Charge transfer with three strictly correlated electrons on 7 sites of a face-centred cubic lattice

A finite lattice model has three electrons, at most one per site. With coordinates in units of 1/√2, the sites are A (0,0,0), B (1,1,0), C (1,0,1), D (2,1,1), E (3,2,1), F (2,0,2), G (1,1,2). The Coulomb pair energy 60/r is rounded to w = 60, 42, 35, 30, 23 at squared distances r² = 1, 2, 3, 4, 7. For 0 ≤ x ≤ 0.75 the mean occupations are ρ = A 1 − x, B 0.75 − x, C 0.45, D 0.25, E 0.1 + x, F 0.15 + x, G 0.3. A plan is a mixture of configurations (lists of occupied sites) with these means, and V(x) is the least mean repulsion of any plan.

The pair energies are
   B  C  D  E  F  G
A 60 60 35 23 30 35
B    60 60 35 35 42
C       60 30 60 60
D          60 60 60
E             35 35
F                60

Lower bounds. For a potential u on the sites, let c be the least of repulsion minus summed u over the 35 configurations. Averaging over a plan gives V(x) ≥ c + Σ u_i ρ_i(x), a line of slope u_E + u_F − u_A − u_B. Each u below is optimal at the stated x, and a configuration that attains c is in brackets.
1. At x = 0, u = (55, 67, 67, 42, 0, 12, 24) has c = 180 − 189 = −9 (ABC) and Σuρ = 154.9 − 110x, so V ≥ 145.9 − 110x.
2. At x = 0.75, u = (0, 17, 37, 67, 30, 42, 42) has c = 125 − 109 = 16 (ADF) and Σuρ = 68.05 + 55x, so V ≥ 84.05 + 55x.
3. Lines 1 and 2 cross at x ≈ 0.37, where u = (25, 37, 55, 37, 0, 30, 35) has c = 125 − 92 = 33 (ABF) and Σuρ = 101.75 − 32x, so V ≥ 134.75 − 32x.
4. Lines 1 and 3 cross at x ≈ 0.14, where u = (37, 49, 62, 42, 0, 25, 37) has c = 125 − 111 = 14 (ABF) and Σuρ = 127 − 61x, so V ≥ 141 − 61x.
5. Lines 2 and 3 cross at x ≈ 0.58, where u = (13, 30, 50, 37, 0, 32, 32) has c = 125 − 82 = 43 (ADF) and Σuρ = 81.65 − 11x, so V ≥ 124.65 − 11x.
6. Lines 3 and 4 cross at x ≈ 0.22, where u = (32, 44, 62, 42, 0, 30, 37) has c = 125 − 106 = 19 (ABF) and Σuρ = 119 − 46x, so V ≥ 138 − 46x.
7. Lines 3 and 5 cross at x ≈ 0.48, where u = (21, 35, 53, 37, 0, 30, 35) has c = 125 − 88 = 37 (ADF) and Σuρ = 95.35 − 26x, so V ≥ 132.35 − 26x.
8. Lines 2 and 5 cross at x ≈ 0.62, where u = (0, 17, 37, 47, 10, 42, 42) has c = 125 − 89 = 36 (ADF) and Σuρ = 61.05 + 35x, so V ≥ 97.05 + 35x.
9. Lines 3 and 6 cross at x ≈ 0.23, where u = (27, 39, 57, 37, 0, 30, 37) has c = 125 − 96 = 29 (ABF) and Σuρ = 106.75 − 36x, so V ≥ 135.75 − 36x.
10. Lines 3 and 7 cross at x = 0.4, where u = (23, 35, 55, 37, 0, 30, 35) has c = 113 − 78 = 35 (ACE) and Σuρ = 98.25 − 28x, so V ≥ 133.25 − 28x.
11. Lines 5 and 7 cross at x ≈ 0.51, where u = (15, 32, 50, 37, 0, 30, 32) has c = 125 − 82 = 43 (ADF) and Σuρ = 84.85 − 17x, so V ≥ 127.85 − 17x.
12. Lines 5 and 11 cross at x ≈ 0.53, where u = (13, 30, 50, 37, 0, 30, 30) has c = 125 − 80 = 45 (ADF) and Σuρ = 80.75 − 13x, so V ≥ 125.75 − 13x.

Upper bounds. At both ends, and wherever the highest line changes, a plan attains it:
x = 0: 0.3 ABG + 0.2 ABC + 0.15 ABF + 0.15 ACD + 0.1 ABD + 0.1 ACE costs 0.3·137 + 0.2·180 + 0.15·125 + 0.15·155 + 0.1·155 + 0.1·113 = 145.9.
Lines 1 and 4, x = 4.9/49 = 0.1: 0.3 ABG + 0.25 ABF + 0.25 ACD + 0.1 ACE + 0.1 BCE costs 0.3·137 + 0.25·125 + 0.25·155 + 0.1·113 + 0.1·125 = 134.9.
Lines 4 and 6, x = 3/15 = 0.2: 0.35 ABF + 0.2 ACE + 0.2 ADG + 0.1 BCE + 0.1 BCG + 0.05 ACD costs 0.35·125 + 0.2·113 + 0.2·130 + 0.1·125 + 0.1·162 + 0.05·155 = 128.8.
Lines 6 and 9, x = 2.25/10 = 0.225: 0.3 ABF + 0.25 ADG + 0.225 ACE + 0.1 BCE + 0.075 BCF + 0.05 BCG costs 0.3·125 + 0.25·130 + 0.225·113 + 0.1·125 + 0.075·155 + 0.05·162 = 127.65.
Lines 9 and 3, x = 1/4 = 0.25: 0.25 ABF + 0.25 ADG + 0.2 ACE + 0.15 BCF + 0.1 BCE + 0.05 AEG costs 0.25·125 + 0.25·130 + 0.2·113 + 0.15·155 + 0.1·125 + 0.05·93 = 126.75.
Lines 3 and 10, x = 1.5/4 = 0.375: 0.275 BCF + 0.25 ADG + 0.25 AEF + 0.1 BCE + 0.075 ACE + 0.05 AEG costs 0.275·155 + 0.25·130 + 0.25·88 + 0.1·125 + 0.075·113 + 0.05·93 = 122.75.
Lines 10 and 7, x = 0.9/2 = 0.45: 0.3 AEF + 0.2 BCF + 0.15 ADG + 0.15 CEG + 0.1 ADF + 0.1 BCE costs 0.3·88 + 0.2·155 + 0.15·130 + 0.15·125 + 0.1·125 + 0.1·125 = 120.65.
Lines 7 and 11, x = 4.5/9 = 0.5: 0.25 ADF + 0.25 AEF + 0.25 CEG + 0.1 BCE + 0.1 BCF + 0.05 BFG costs 0.25·125 + 0.25·88 + 0.25·125 + 0.1·125 + 0.1·155 + 0.05·137 = 119.35.
Lines 11 and 12, x = 2.1/4 = 0.525: 0.3 CEG + 0.25 ADF + 0.225 AEF + 0.125 BCF + 0.075 BEF + 0.025 BCE costs 0.3·125 + 0.25·125 + 0.225·88 + 0.125·155 + 0.075·105 + 0.025·125 = 118.925.
Lines 12 and 5, x = 1.1/2 = 0.55: 0.3 CEG + 0.25 ADF + 0.2 AEF + 0.1 BCF + 0.1 BEF + 0.05 CEF costs 0.3·125 + 0.25·125 + 0.2·88 + 0.1·155 + 0.1·105 + 0.05·125 = 118.6.
Lines 5 and 8, x = 27.6/46 = 0.6: 0.25 ADF + 0.25 CEG + 0.2 CEF + 0.15 AEF + 0.1 BEF + 0.05 BFG costs 0.25·125 + 0.25·125 + 0.2·125 + 0.15·88 + 0.1·105 + 0.05·137 = 118.05.
Lines 8 and 2, x = 13/20 = 0.65: 0.25 ADF + 0.25 CEF + 0.2 CEG + 0.1 AEF + 0.1 BEF + 0.1 EFG costs 0.25·125 + 0.25·125 + 0.2·125 + 0.1·88 + 0.1·105 + 0.1·130 = 119.8.
x = 0.75: 0.35 CEF + 0.3 EFG + 0.15 ADF + 0.1 AEF + 0.1 CDE costs 0.35·125 + 0.3·130 + 0.15·125 + 0.1·88 + 0.1·150 = 125.3.
Mixing neighbouring plans attains it in between, so V is exact throughout. Its greatest sag below its end-to-end chord is 12.89, and relative to that the largest gap was 140% with 2 lines, 17% with 3 or 4, 5.4% with 5 to 7, 0.93% with 8 to 10 and 0.26% with 11.

At a kink two potentials are optimal, so their difference stops a combination of counts n from fluctuating:
x | slope | in every optimal plan
0.1 | −110 → −61 | 31n(FG) + 18n(DE) + 13n(C) = 31, and also n(ABC) = 2
0.2 | −61 → −46 | n(F) − n(AB) = −1
0.225 | −46 → −36 | n(EFG) = 1
0.25 | −36 → −32 | n(DEF) = 1
0.375 | −32 → −28 | n(AB) = 1
0.45 | −28 → −26 | n(AC) = 1
0.5 | −26 → −17 | n(DEF) − n(A) = 1
0.525 | −17 → −13 | n(ABG) = 1
0.55 | −13 → −11 | n(FG) = 1
0.6 | −11 → 35 | n(ABC) = 1
0.65 | 35 → 55 | n(DE) = 1
For any bias b between −110 and −61, V(x) − bx is least at x = 0.1.